Two unequal rooms joined by two doors

The hard box 0 < x < 15, 0 < y < 12 has a thin hard wall at x = 10, open for 0 < y < 3 and 7 < y < 12. Bound the lowest levels of the continuum −∇².

Bounds, including those on the lowest level's shift, are rounded outwards (lower ones down, upper ones up). Gaps, percentages and the shift come from the printed numbers.

Without the wall, the first levels are 41π²/3600 = 0.1124 and 89π²/3600 = 0.2440. With the doors shut, the first is 61π²/3600 = 0.16723496. At energy E, the mode sin qy with q = mπ/12 has κ = √(q² − E), and with unit value at the wall and zero at both ends, its slope drops there by D = κ(coth 10κ + coth 5κ).

Weinstein's method lowers the levels by relaxing ψ = 0 on the wall to the single condition ∫gψ dy = 0. Take g = 4 on (3, 3.25), 3 on (3.25, 6.75) and 12 on (6.75, 7), so that G = ∫g sin qy dy = [4 cos(3q) − cos(13q/4) + 9 cos(27q/4) − 12 cos(7q)]/q. At E = 0.158:

m | κ | D | G | G²/D ≤
1 | 0.2991i | −1.9486 | 13.4420 | −92.72
2 | 0.3408 | 0.7057 | 4.217 | 25.20
3 | 0.6774 | 1.356 | −6.980 | 35.93
4 | 0.9688 | 1.938 | −2.550 | 3.36
5 | 1.247 | 2.494 | 1.315 | 0.70
6 | 1.5197 | 3.039 | −2.436 | 1.96
7 | 1.789 | 3.578 | −0.482 | 0.07
8 | 2.0563 | 4.113 | 4.361 | 4.63
9 | 2.3224 | 4.645 | 0.973 | 0.21
10 | 2.5876 | 5.175 | −2.421 | 1.14

The later terms add at most 9.47, for a total of at most −10.05. A negative total means that the constraint removes the one level below E, so λ₁ ≥ 0.158. From above, let ψ solve −∇²ψ = Eψ in each room. Across the doors it is piecewise linear, with 0 at the ends and 2 at 1.5, 2 at 2.5, 5 at 7.5 and 6 at 9.5. Its transform is F = [4/3 sin(3q/2) + 4 sin(5q/2) − 4 sin(3q) − 10 sin(7q) + 19/2 sin(15q/2) + 29/10 sin(19q/2)]/q². At E = 0.16:

m | κ | D | F | F²D ≤
1 | 0.302425i | −2.548 | 14.588 | −542.2
2 | 0.3379 | 0.7004 | −13.540 | 128.5
3 | 0.6759 | 1.353 | 13.316 | 240.0
4 | 0.9678 | 1.936 | 2.483 | 12.0
5 | 1.2464 | 2.493 | −1.788 | 8.0
6 | 1.519 | 3.038 | 3.018 | 27.7
7 | 1.7884 | 3.577 | 0.800 | 2.3
8 | 2.056 | 4.112 | −2.191 | 19.8
9 | 2.322 | 4.644 | −1.384 | 8.9
10 | 2.5873 | 5.175 | 1.030 | 5.5

The later terms add at most 74.9, for a total of at most −14.6. This has the sign of ∫|∇ψ|² − Eψ², so λ₁ ≤ 0.16. With several functions of each kind the sums become matrices, whose negative eigenvalues count the levels. The first row below starts afresh, with a constant g on each piece of wall and a single hat function in each door, and later rows subdivide these, most finely near the wall's tips. Levels that the first row already fixes to within 0.05% are left out.

functions g, ψ | λ₁ | λ₂ | λ₃ | λ₅ | λ₁'s gap/shift | time
1, 2 | 0.1571 to 0.1620 | 0.300 to 0.345 | 0.381 to 0.398 | 0.486 to 0.553 | 61% | 0.1 s
6, 6 | 0.15903 to 0.15964 | 0.3288 to 0.3333 | 0.3855 to 0.3878 | 0.5356 to 0.5412 | 7.6% | 0.2 s
12, 14 | 0.15918 to 0.15932 | 0.3298 to 0.3307 | 0.3861 to 0.3867 | 0.5370 to 0.5382 | 1.8% | 0.3 s
22, 30 | 0.159233 to 0.159248 | 0.3301 to 0.3303 | 0.3863 to 0.3864 | 0.5373 to 0.5376 | 0.19% | 0.4 s

The shift of λ₁ from the shut room is 0.007986 to 0.008002, and the table divides by the first. That is 15% of what removing the wall would give, with 67% of it open.